Temple's inequality by Wick ordering in three dimensions

(a) A particle in three dimensions has H = −∇² + V with V = x²y²/2 + y⁴/10 − y²z/10 + x² + 4y² + 4z² (ħ²/2m = 1). E₀ is its lowest energy. Enclose E₀ from the mean and variance of H in a Gaussian.
(b) As in (a), with V = x²y²/2 + y⁴/4 − y²z/10 + x² + 4y² + 4z².
(c) As in (a), with V = x²y²/2 + 2y⁴ − y²z/10 + x² + 4y² + 4z².

Bounds are rounded outwards (lower ones down, upper ones up), and energy variances are rounded up. Gaps and percentages come from the rounded numbers as printed.

(a) The ground state is unchanged by every reversal of coordinates that keeps V; let E₁ be the next such level. With V₀ = x² + 4y² + 225z²/64,
  V − V₀ = (1/10)(y² − z/2)² + x²y²/2 + 147z²/320
V₀'s first such excited state is the one that grows as z times its Gaussian, at 1 + 2 + 15/8 + 15/4 = 69/8, so E₁ ≥ 69/8 = ρ. If E₁ ≥ ρ, then (H − E₀)(H − ρ) ≥ 0, so a state of mean energy η < ρ and variance σ² gives Temple's bounds η − σ²/(ρ − η) ≤ E₀ ≤ η.

If a Gaussian φ² gives x the variance α, the Wick powers :x²: = x² − α, :x³: = x³ − 3αx and :x⁴: = x⁴ − 6αx² + 3α² are orthogonal, with ⟨(:xⁿ:)²⟩ = n!αⁿ. Mixed powers are their products. In them, the constant term of Hφ/φ is η and the rest gives σ².

Take φ = e^(−x²/2 − y² − z²), with variances (1/2, 1/4, 1/4). Then
  Hφ/φ = x²y²/2 + y⁴/10 − y²z/10 + 5
    = (1/2):x²y²: + (1/10):y⁴: − (1/10):y²z: + (1/8):x²: + (2/5):y²: − (1/40):z: + 813/160
  σ² = (1/2)²(1/16) + (1/10)²(3/32) + (1/10)²(1/32) + (1/8)²(1/2) + (2/5)²(1/8) + (1/40)²(1/4) ≤ 0.0449
with 45% of that from :y²:. So η = 813/160 and E₀ ≥ 813/160 − 0.0449/(69/8 − 813/160) > 5.0685.

Take φ = e^(−11x²/20 − 21y²/20 − z²), with variances (5/11, 5/21, 1/4). Then
  Hφ/φ = x²y²/2 + y⁴/10 − y²z/10 − 21x²/100 − 41y²/100 + 26/5
    = (1/2):x²y²: + (1/10):y⁴: − (1/10):y²z: − (191/2100):x²: − (307/7700):y²: − (1/42):z: + 41056/8085
  σ² = (1/2)²(2500/53361) + (1/10)²(5000/64827) + (1/10)²(25/882) + (191/2100)²(50/121) + (307/7700)²(50/441) + (1/42)²(1/4) ≤ 0.0166
with 71% of that from :x²y²:. So η = 41056/8085 and E₀ ≥ 41056/8085 − 0.0166/(69/8 − 41056/8085) > 5.0733.

So 5.0733 ≤ E₀ ≤ 5.0781, a gap of 0.095% of the zero-point energy. Numerically (uncertified) E₀ ≈ 5.07618. On the same scale the lower bounds 5.0685 and 5.0733 miss it by 0.15% and 0.057%, and the upper bounds 5.0813 and 5.0781 by 0.10% and 0.038%.

(b) With V₀ = x² + 4y² + 225z²/64,
  V − V₀ = (1/4)(y² − z/5)² + x²y²/2 + 759z²/1600
V₀'s first such excited state is the one that grows as z times its Gaussian, at 1 + 2 + 15/8 + 15/4 = 69/8, so E₁ ≥ 69/8 = ρ.

Take φ = e^(−x²/2 − y² − z²), with variances (1/2, 1/4, 1/4). Then
  Hφ/φ = x²y²/2 + y⁴/4 − y²z/10 + 5
    = (1/2):x²y²: + (1/4):y⁴: − (1/10):y²z: + (1/8):x²: + (5/8):y²: − (1/40):z: + 327/64
  σ² = (1/2)²(1/16) + (1/4)²(3/32) + (1/10)²(1/32) + (1/8)²(1/2) + (5/8)²(1/8) + (1/40)²(1/4) ≤ 0.0786
with 62% of that from :y²:. So η = 327/64 and E₀ ≥ 327/64 − 0.0786/(69/8 − 327/64) > 5.0870.

Take φ = e^(−13x²/24 − 13y²/12 − z²), with variances (6/13, 3/13, 1/4). Then
  Hφ/φ = x²y²/2 + y⁴/4 − y²z/10 − 25x²/144 − 25y²/36 + 21/4
    = (1/2):x²y²: + (1/4):y⁴: − (1/10):y²z: − (109/1872):x²: − (55/468):y²: − (3/130):z: + 6899/1352
  σ² = (1/2)²(1296/28561) + (1/4)²(1944/28561) + (1/10)²(9/338) + (109/1872)²(72/169) + (55/468)²(18/169) + (3/130)²(1/4) ≤ 0.019
with 60% of that from :x²y²:. So η = 6899/1352 and E₀ ≥ 6899/1352 − 0.019/(69/8 − 6899/1352) > 5.0974.

So 5.0974 ≤ E₀ ≤ 5.1029, a gap of 0.11% of the zero-point energy. Numerically (uncertified) E₀ ≈ 5.10114. On the same scale the lower bounds 5.0870 and 5.0974 miss it by 0.28% and 0.073%, and the upper bounds 5.1094 and 5.1029 by 0.16% and 0.035%.

(c) With V₀ = x² + 81y²/16 + 225z²/64,
  V − V₀ = 2(y² − z/40 − 9/32)² + x²y²/2 + y²/16 + (773/1600)(z − 45/1546)² − 62775/395776
V₀'s first such excited state is the one that grows as z times its Gaussian, at 1 + 9/4 + 15/8 + 15/4 = 71/8, so E₁ ≥ 71/8 − 62775/395776 > 87/10 = ρ.

Take φ = e^(−x²/2 − 3y²/2 − z²), with variances (1/2, 1/6, 1/4). Then
  Hφ/φ = x²y²/2 + 2y⁴ − y²z/10 − 5y² + 6
    = (1/2):x²y²: + 2:y⁴: − (1/10):y²z: + (1/12):x²: − (11/4):y²: − (1/60):z: + 43/8
  σ² = (1/2)²(1/36) + 2²(1/54) + (1/10)²(1/72) + (1/12)²(1/2) + (11/4)²(1/18) + (1/60)²(1/4) ≤ 0.505
with 83% of that from :y²:. So η = 43/8 and E₀ ≥ 43/8 − 0.505/(87/10 − 43/8) = 27787/5320 > 5.223.

Take φ = e^(−x²/2 − 4y²/3 − z²), with variances (1/2, 3/16, 1/4). Then
  Hφ/φ = x²y²/2 + 2y⁴ − y²z/10 − 28y²/9 + 17/3
    = (1/2):x²y²: + 2:y⁴: − (1/10):y²z: + (3/32):x²: − (11/18):y²: − (3/160):z: + 2051/384
  σ² = (1/2)²(9/256) + 2²(243/8192) + (1/10)²(9/512) + (3/32)²(1/2) + (11/18)²(9/128) + (3/160)²(1/4) ≤ 0.159
with 75% of that from :y⁴:. So η = 2051/384 and E₀ ≥ 2051/384 − 0.159/(87/10 − 2051/384) > 5.293.

So 5.293 ≤ E₀ ≤ 5.342, a gap of 0.92% of the zero-point energy. Numerically (uncertified) E₀ ≈ 5.3316. On the same scale the lower bounds 5.223 and 5.293 miss it by 2.0% and 0.72%, and the upper bounds 5.375 and 5.342 by 0.81% and 0.20%.